A Delsarte–Yudin test of a cyclic code of length 56 and dimension 8 over GF(2) as a ground state of 1/(r² + 1) on S⁵⁵

N = 256 classical particles lie on the unit sphere in ℝ⁵⁶, and r is the chord between two. The energy E sums 1/(r² + 1) over all 32640 pairs, and E₀ is its minimum. The candidate is the sequences of length 56 over GF(2) that obey the linear recurrence with characteristic polynomial z⁸ + z⁷ + z⁶ + z³ + z² + 1, with each symbol replaced by ±1 and the whole vector normalized.

Bounds are rounded outwards (lower ones down, upper ones up). Unlike other decimals, differences from a bound (also as percentages) use its printed value, and shares of the slack are rounded so that they add up.

Words that differ in w places have the inner product 1 − (1/28)w. The code is linear, and listing it gives each word's partners as 4 at w = 14, 7 at w = 24, 28 at w = 26, 176 at w = 28, 28 at w = 30, 7 at w = 32, 4 at w = 42, 1 at w = 56.

With t = x·y = 1 − r²/2, a pair has f(t) = 1/(3 − 2t). The zonal polynomials of S⁵⁵ are P₁ = t, P₂ = (56t² − 1)/55, P₃ = (58t³ − 3t)/55, P₄ = (1160t⁴ − 116t² + 1)/1045, … Decimals are calculated from unrounded values, and then rounded.
t | partners n | f | P₂ | P₃ | P₄
−1 | 1 | 1/5 | 1 | −1 | 1
−1/2 | 4 | 1/4 | 13/55 | −23/220 | 89/2090
−1/7 | 7 | 7/23 | 1/385 | 89/18865 | −193/228095
−1/14 | 28 | 7/22 | −1/77 | 53/15092 | 421/1003618
0 | 176 | 1/3 | −1/55 | 0 | 1/1045
1/14 | 28 | 7/20 | −1/77 | −53/15092 | 421/1003618
1/7 | 7 | 7/19 | 1/385 | −89/18865 | −193/228095
1/2 | 4 | 1/2 | 13/55 | 23/220 | 89/2090
So E/N = ½ Σ n f = 1229897/28842. The candidate's structure factors S_k = 1 + Σ n P_k are S₁ = 0, S₂ = 0, S₃ = 0, S₄ = 180704/71687, so it's a 3-design. Any configuration's S_k are sums of squares, and for h = Σ c_k P_k,
2E/N = 256c₀ − h(1) + Σ n (f − h) + Σ_(k≥1) c_k S_k.
A bound needs h ≤ f and c₁, c₂, … ≥ 0.

In an ideal 3-design, the 255 partners would have Σt = −1, Σt² = 25/7, Σt³ = −1. Gauss quadrature puts them at the roots of 1393t² + 385t − 18, that is at −0.3171, 0.0407, with weights 31.83, 223.17. Let h touch f nearby. The divided differences of f at −1/3, −1/3, 0, 0 are
order 0: 3/11, 3/11, 1/3, 1/3
order 1: 18/121, 2/11, 2/9
order 2: 12/121, 4/33
order 3: 8/121
Newton's products expand as
t + 1/3 = 1/3 + P₁
(t + 1/3)² = 65/504 + (2/3) P₁ + (55/56) P₂
(t + 1/3)²t = 1/84 + (85/522) P₁ + (55/84) P₂ + (55/58) P₃
So h = 569/1694 + (7126/31581) P₁ + (65/462) P₂ + (20/319) P₃. The slack f − h = (8/121)(t + 1/3)²t²/(3/2 − t) is nonnegative on [−1, 1). Hence E₀/N ≥ (256c₀ − h(1))/2 = (256 × 569/1694 − 833/1089)/2, and
42.6116 ≤ E₀/N ≤ 42.6426.

These bounds differ by 0.0310, which is 15% of the 0.203 saved over random positions. Of the slack, 19.0% comes from t = −1, 1.5% from t = −1/2, 0.3% from t = −1/7, 0.7% from t = −1/14, 1.8% from t = 1/14, 2.5% from t = 1/7 and 74.2% from t = 1/2.

Lower degrees give 42.38 (degree 1, contacts at −0.004) and 42.548 (degree 2, contacts at −1, 0.01).